Three Coulomb attractions of strengths 6, 1 and 6 between masses 1, 3 and 12

In the 3D continuum (ħ = 1), three particles with masses 1, 3 and 12 have
H = p₁²/2 + p₂²/6 + p₃²/24 − 6/r₁₂ − 1/r₁₃ − 6/r₂₃.
E is the bottom of the spectrum at zero total momentum.

Final and intermediate bounds are rounded outwards (lower ones down, upper ones up), with their coefficients rounded in the safe direction and the minima after the result to the nearest. Gaps come from the printed bounds.

1. Pairs. If the momentum k is conjugate to a separation r, then ak² − g/r is a hydrogen atom, so at least −g²/(4a). A sum of such terms is at least the sum of their minima. If each particle splits its kinetic energy equally among its pairs, they get a = 1/3, 13/48, 5/48, and E ≥ −(36/(1/3) + 1/(13/48) + 36/(5/48))/4 = −7431/65 ≥ −114.33.

2. Pairs at zero total momentum. Each of these momenta is conjugate to its pair's separation, and is squared using p₁ + p₂ + p₃ = 0:
k₁₂ = 0.9p₁ − p₂/10, k₁₂² = 0.9p₁² + p₂²/10 − 0.09p₃²
k₁₃ = 0.9p₁ − p₃/10, k₁₃² = 0.9p₁² − 0.09p₂² + p₃²/10
k₂₃ = 0.6p₂ − 0.4p₃, k₂₃² = −0.24p₁² + 0.6p₂² + 0.4p₃²
The kinetic energy is at least 0.527k₁₂² + 0.0824k₁₃² + 0.202k₂₃², term by term:
p₁²: 0.9·0.527 + 0.9·0.0824 − 0.24·0.202 ≤ 1/2
p₂²: 0.1·0.527 − 0.09·0.0824 + 0.6·0.202 ≤ 1/6
p₃²: −0.09·0.527 + 0.1·0.0824 + 0.4·0.202 ≤ 1/24
So E ≥ −(36/0.527 + 1/0.0824 + 36/0.202)/4 ≥ −64.67.

3. Local energy. The positive ψ = exp(−9r₁₂/2 − 12r₁₃/13 − 14.4r₂₃) cancels every 1/r, and by Barta's inequality E is at least the least value of
Hψ/ψ = −27/2 − 6/13 − 43.2 − (54/13)·cos θ₁ − 21.6·cos θ₂ − (72/65)·cos θ₃,
where θᵢ is the triangle's angle at i. With unit vectors eᵢ along the opposite sides, taken round the triangle, Σ wᵢ cos θᵢ = w₁w₂w₃(Σ 1/wᵢ² − |Σ eᵢ/wᵢ|²)/2. Here that vector's length is at least 65/72 − 5/108 − 13/54 ≥ 0, so the cosine terms are largest on a line with particle 3 in the middle, where they give 21.6 + 54/13 − 72/65 = 1602/65. So E ≥ −81.81.

4. A trial state. Any state's mean energy bounds E from above. Put r₁₂ = x + y, r₁₃ = x + z, r₂₃ = y + z, with volume r₁₂r₁₃r₂₃ dx dy dz. For the weight exp(−αx − βy − γz), let Π = αβγ. In units of 1/Π³, the overlap (the integral of 1) is 2(α + β + γ)(αβ + αγ + βγ) − 4Π, and the integral of 1/r₁₂ is 2α²β² + (α + β + γ)Π. By parts, ψ = e^(−F) has ⟨p²⟩ = ⟨∇²F⟩/2. Take ψ = exp(−r₁₂/2 − r₁₃/2 − 5r₂₃/2).
ψ² has (α, β, γ) = (2, 6, 6), Π = 72 and overlap 2·14·60 − 4·72 = 1392. 1/r₁₂ gives 2·12² + 1008 = 1296, 1/r₁₃ gives 2·12² + 1008 = 1296 and 1/r₂₃ gives 2·36² + 1008 = 3600.
Then p₁² gives (1/2)·1296 + (1/2)·1296 = 1296, p₂² gives (1/2)·1296 + (5/2)·3600 = 9648 and p₃² gives (1/2)·1296 + (5/2)·3600 = 9648. The kinetic energy is (1/2)·1296 + (1/6)·9648 + (1/24)·9648 = 2658 and the net attraction is 6·1296 + 1296 + 6·3600 = 30672.
Multiplying the exponents by λ gives ⟨H⟩ ≤ 1.9095λ² − 22.034λ. At λ ≈ 5.770, E ≤ −22.034²/(4·1.9095) ≤ −63.56.

Result: −64.67 ≤ E ≤ −63.56. Relative to the trial state's total binding, 63.56, the gaps are 79.9% (equal shares), 1.7% (tuned shares) and 28.7% (local energy). A large basis gives −63.83 (uncertified), 0.84 above the lower bound and 0.27 below the upper.

Since ⟨k²⟩ ≥ ⟨1/r⟩², step 2 also shows that the true ground state has Σ a(⟨1/r⟩ − g/(2a))² ≤ 64.67 − 63.56 = 1.11. Hence
⟨1/r₁₂⟩ lies within √(1.11/0.527) of 6/(2·0.527), so between 4.24 and 7.15; the trial state has 5.37.
⟨1/r₁₃⟩ lies within √(1.11/0.0824) of 1/(2·0.0824), so between 2.39 and 9.74; the trial state has 5.37.
⟨1/r₂₃⟩ lies within √(1.11/0.202) of 6/(2·0.202), so between 12.5 and 17.2; the trial state has 14.9.

Second case. Three particles with masses 1, 3 and 12 have
H = p₁²/2 + p₂²/6 + p₃²/24 − 6/r₁₂ − 3/r₁₃ − 4/r₂₃.

1. Pairs. If each particle splits its kinetic energy equally among its pairs, they get a = 1/3, 13/48, 5/48, and E ≥ −(36/(1/3) + 9/(13/48) + 16/(5/48))/4 = −4791/65 ≥ −73.71.

2. Pairs at zero total momentum.
k₁₂ = 0.8p₁ − p₂/5, k₁₂² = 0.8p₁² + p₂²/5 − 0.16p₃²
k₁₃ = 0.8p₁ − p₃/5, k₁₃² = 0.8p₁² − 0.16p₂² + p₃²/5
k₂₃ = 0.6p₂ − 0.4p₃, k₂₃² = −0.24p₁² + 0.6p₂² + 0.4p₃²
The kinetic energy is at least 0.463k₁₂² + 0.216k₁₃² + 0.181k₂₃², term by term:
p₁²: 0.8·0.463 + 0.8·0.216 − 0.24·0.181 ≤ 1/2
p₂²: 0.2·0.463 − 0.16·0.216 + 0.6·0.181 ≤ 1/6
p₃²: −0.16·0.463 + 0.2·0.216 + 0.4·0.181 ≤ 1/24
So E ≥ −(36/0.463 + 9/0.216 + 16/0.181)/4 ≥ −51.96.

3. Local energy. The positive ψ = exp(−9r₁₂/2 − 36r₁₃/13 − 9.6r₂₃) cancels every 1/r, and by Barta's inequality E is at least the least value of
Hψ/ψ = −27/2 − 54/13 − 19.2 − (162/13)·cos θ₁ − 14.4·cos θ₂ − (144/65)·cos θ₃,
where θᵢ is the triangle's angle at i. With unit vectors eᵢ along the opposite sides, taken round the triangle, Σ wᵢ cos θᵢ = w₁w₂w₃(Σ 1/wᵢ² − |Σ eᵢ/wᵢ|²)/2. Here that vector's length is at least 65/144 − 5/72 − 13/162 ≥ 0, so the cosine terms are largest on a line with particle 3 in the middle, where they give 14.4 + 162/13 − 144/65 = 1602/65. So E ≥ −61.5.

4. A trial state. Take ψ = exp(−3r₁₂/2 − 3r₁₃/2 − 4r₂₃).
ψ² has (α, β, γ) = (6, 11, 11), Π = 726 and overlap 2·28·253 − 4·726 = 11264. 1/r₁₂ gives 2·66² + 20328 = 29040, 1/r₁₃ gives 2·66² + 20328 = 29040 and 1/r₂₃ gives 2·121² + 20328 = 49610.
Then p₁² gives (3/2)·29040 + (3/2)·29040 = 87120, p₂² gives (3/2)·29040 + 4·49610 = 242000 and p₃² gives (3/2)·29040 + 4·49610 = 242000. The kinetic energy is (1/2)·87120 + (1/6)·242000 + (1/24)·242000 = 281930/3 and the net attraction is 6·29040 + 3·29040 + 4·49610 = 459800.
Multiplying the exponents by λ gives ⟨H⟩ ≤ 8.3431λ² − 40.820λ. At λ ≈ 2.446, E ≤ −40.820²/(4·8.3431) ≤ −49.92.

Result: −51.96 ≤ E ≤ −49.92. Relative to the trial state's total binding, 49.92, the gaps are 47.7% (equal shares), 4.1% (tuned shares) and 23.2% (local energy). A large basis gives −50.11 (uncertified).

Since ⟨k²⟩ ≥ ⟨1/r⟩², step 2 also shows that the true ground state has Σ a(⟨1/r⟩ − g/(2a))² ≤ 51.96 − 49.92 = 2.04. Hence
⟨1/r₁₂⟩ lies within √(2.04/0.463) of 6/(2·0.463), so between 4.38 and 8.58; the trial state has 6.31.
⟨1/r₁₃⟩ lies within √(2.04/0.216) of 3/(2·0.216), so between 3.87 and 10.02; the trial state has 6.31.
⟨1/r₂₃⟩ lies within √(2.04/0.181) of 4/(2·0.181), so between 7.6 and 14.5; the trial state has 10.8.

Third case. Three particles with masses 1, 3 and 12 have
H = p₁²/2 + p₂²/6 + p₃²/24 − 6/r₁₂ − 6/r₁₃ − 1/r₂₃.

1. Pairs. If each particle splits its kinetic energy equally among its pairs, they get a = 1/3, 13/48, 5/48, and E ≥ −(36/(1/3) + 36/(13/48) + 1/(5/48))/4 = −4071/65 ≥ −62.64.

2. Pairs at zero total momentum.
k₁₂ = 0.53p₁ − 0.47p₂, k₁₂² = 0.53p₁² + 0.47p₂² − 0.2491p₃²
k₁₃ = 2p₁/3 − p₃/3, k₁₃² = 2p₁²/3 − 2p₂²/9 + p₃²/3
k₂₃ = 2p₂/3 − p₃/3, k₂₃² = −2p₁²/9 + 2p₂²/3 + p₃²/3
The kinetic energy is at least 0.459k₁₂² + 0.405k₁₃² + 0.0614k₂₃², term by term:
p₁²: 0.53·0.459 + (2/3)·0.405 − (2/9)·0.0614 ≤ 1/2
p₂²: 0.47·0.459 − (2/9)·0.405 + (2/3)·0.0614 ≤ 1/6
p₃²: −0.2491·0.459 + (1/3)·0.405 + (1/3)·0.0614 ≤ 1/24
So E ≥ −(36/0.459 + 36/0.405 + 1/0.0614)/4 ≥ −45.91.

3. Local energy. The positive ψ = exp(−9r₁₂/2 − 72r₁₃/13 − 2.4r₂₃) cancels every 1/r, and by Barta's inequality E is at least the least value of
Hψ/ψ = −27/2 − 216/13 − 1.2 − (324/13)·cos θ₁ − 3.6·cos θ₂ − (72/65)·cos θ₃,
where θᵢ is the triangle's angle at i. With unit vectors eᵢ along the opposite sides, taken round the triangle, Σ wᵢ cos θᵢ = w₁w₂w₃(Σ 1/wᵢ² − |Σ eᵢ/wᵢ|²)/2. Here that vector's length is at least 65/72 − 13/324 − 5/18 ≥ 0, so the cosine terms are largest on a line with particle 3 in the middle, where they give 324/13 + 3.6 − 72/65 = 1782/65. So E ≥ −58.74.

4. A trial state. Take ψ = exp(−r₁₂ − 3r₁₃/2 − 3r₂₃/2).
ψ² has (α, β, γ) = (5, 5, 6), Π = 150 and overlap 2·16·85 − 4·150 = 2120. 1/r₁₂ gives 2·25² + 2400 = 3650, 1/r₁₃ gives 2·30² + 2400 = 4200 and 1/r₂₃ gives 2·30² + 2400 = 4200.
Then p₁² gives 3650 + (3/2)·4200 = 9950, p₂² gives 3650 + (3/2)·4200 = 9950 and p₃² gives (3/2)·4200 + (3/2)·4200 = 12600. The kinetic energy is (1/2)·9950 + (1/6)·9950 + (1/24)·12600 = 21475/3 and the net attraction is 6·3650 + 6·4200 + 4200 = 51300.
Multiplying the exponents by λ gives ⟨H⟩ ≤ 3.3766λ² − 24.198λ. At λ ≈ 3.583, E ≤ −24.198²/(4·3.3766) ≤ −43.35.

Result: −45.91 ≤ E ≤ −43.35. Relative to the trial state's total binding, 43.35, the gaps are 44.5% (equal shares), 5.9% (tuned shares) and 35.5% (local energy). A large basis gives −43.81 (uncertified).

In the trial state at λ = 3.583, ⟨p₁²⟩ ≈ 60.253, ⟨p₂²⟩ ≈ 60.253 and ⟨p₃²⟩ ≈ 76.301. The pair terms of step 2 then average:
12: 0.459·41.246 − 6·6.1688 ≈ −18.08, against the minimum −19.61
13: 0.405·52.213 − 6·7.0984 ≈ −21.44, against the minimum −22.22
23: 0.0614·52.213 − 7.0984 ≈ −3.89, against the minimum −4.07